Coupled CH₃ tops in 2,3-dimethylpyridine

In 2,3-dimethylpyridine (SMILES Cc1cccnc1C), top 1 is a CH₃ on C and top 2 a CH₃ on C, with top 1 nearer to the N atom. Let φᵢ be top i's angle from the potential's minimum, right-handed about the bond that points out to it. With pᵢ = −i∂/∂φᵢ, yᵢ = 1 − cos 3φᵢ and sᵢ = sin 3φᵢ, the model on the torus is, in cm⁻¹,

H = 5.36p₁² + 5.4p₂² + 0.11p₁p₂ + 161y₁ + 211y₂ + 35y₁y₂ − 60s₁s₂.

The potential was fitted to MP2/def2-TZVP energies of relaxed structures (rms error 9 cm⁻¹), and the kinetic terms come from the moments of inertia; the rounded numbers define H. Each pᵢ is conserved modulo 3. Let E(σ₁,σ₂) be the lowest level with pᵢ ≡ σᵢ, and bound E(0,0), E(1,0), E(0,1), E(1,1) and E(1,−1) well enough to order them. All claims are about this model, not about experiment.

Bounds, including derived ones and the separated tops' levels, are rounded outwards (lower ones down, upper ones up), unless marked ≈. The percentage comes from the printed numbers.

First separate the tops, using 0.11p₁p₂ ≥ −0.055(p₁² + p₂²), 35y₁y₂ ≥ 0 and −60s₁s₂ ≥ −30(s₁² + s₂²). Then H ≥ h₁ + h₂, with h₁ = 5.305p₁² + 161y₁ − 30s₁² and h₂ = 5.345p₂² + 211y₂ − 30s₂². Plane waves with a bounded tail give their two lowest levels from below: h₁ has 49.928 and 149.749 for σ = 0, and 49.964 and 148.964 for σ = ±1; h₂ has 60.026 and 178.34 for σ = 0, and 60.036 and 178.056 for σ = ±1. The sum of the two tops' lowest levels bounds a sector's lowest level. The smaller sum with one top excited, β, bounds its next level.

sector | separable bound | β
(0,0) | 109.954 | 209.775
(1,0) | 109.99 | 208.99
(0,1) | 109.964 | 209.785
(1,1) | 110 | 209
(1,−1) | 110 | 209

Against the upper bound E(0,0) ≤ 127.552714 found below, this is 17.6 too low (14% of E(0,0), in 500 ms), whereas the product state closest to the last Ritz vector below gives E(0,0) ≤ 128.7, 1.1 higher. Switching on one coupling at a time (uncertified), 0.11p₁p₂ moves the level by −0.0016 and leaves a slack of 0.62; 35y₁y₂ moves the level by 1.1 and leaves a slack of 1.1; −60s₁s₂ moves the level by −1.1 and leaves a slack of 16.

In waves with pᵢ = σᵢ + 3kᵢ, the diagonal is the kinetic energy plus 407, and the elements for a step in (p₁, p₂) are −98 for ±(3, 0), −123 for ±(0, 3), 23.75 for ±(3, 3) and −6.25 for ±(3, −3). Keep |kᵢ| ≤ M. The Ritz vector's mean and variance, evaluated exactly, go into Temple's inequality with β. In the table it first beats the separable bound at M = 2, where it is 129.04 − 808.14/(209.775 − 129.04) ≈ 119.0 for E(0,0). Differences between sectors are taken before the levels' bounds are rounded.

M | E(0,0) | E(1,0) − E(0,0) | E(0,1) − E(0,0) | E(1,1) − E(1,−1) | time
1 | [0, 156] | [−167, 158] | [−165, 158] | [−184, 184] | 8 ms
2 | [119, 130] | [−12, 11] | [−12, 11] | [−14, 14] | 20 ms
3 | [127.24, 127.59] | [−0.39, 0.38] | [−0.52, 0.38] | [−0.7, 0.7] | 30 ms
4 | [127.5484, 127.5530] | [0.019, 0.030] | [−0.003, 0.013] | [−0.012, 0.012] | 50 ms
5 | [127.552686, 127.552715] | [0.024856, 0.024921] | [0.00714, 0.00725] | [−9×10⁻⁵, 9×10⁻⁵] | 80 ms
6 | [127.552713, 127.552714] | [0.024891, 0.024892] | [0.0072172, 0.0072177] | [−7.8×10⁻⁷, −0.9×10⁻⁷] | 100 ms
7 | [127.552713, 127.552714] | [0.024891, 0.024892] | [0.0072175, 0.0072176] | [−4.354×10⁻⁷, −4.338×10⁻⁷] | 100 ms
8 | [127.552713, 127.552714] | [0.024891, 0.024892] | [0.0072175, 0.0072176] | [−4.3458×10⁻⁷, −4.3457×10⁻⁷] | 200 ms

The sign of E(1,0) − E(0,0) is fixed at M = 4, the sign of E(0,1) − E(0,0) is fixed at M = 5 and the sign of E(1,1) − E(1,−1) is fixed at M = 6. The last row's bounds also put E(1,0) − E(0,1) in [0.017674, 0.017675] and E(1,1) − E(1,0) in [0.0072198, 0.0072199], so the order in 2,3-dimethylpyridine is E(0,0) < E(0,1) < E(1,0) < E(1,1) < E(1,−1). The splitting E(1,0) − E(0,0) is 746.21 to 746.25 MHz. For independent tops the splittings would add; here the mean of E(1,±1) departs from that by an amount in [2.52×10⁻⁶, 2.53×10⁻⁶]. Alone, and uncertified, 0.11p₁p₂ would make E(1,1) − E(1,−1) equal to 6.5×10⁻⁷, and −60s₁s₂ to 7.6×10⁻⁸.

Gaps and ratios use the printed bounds unless stated. Intermediate decimals and uncertified values are each rounded from full precision. The conclusions use the row M = 8.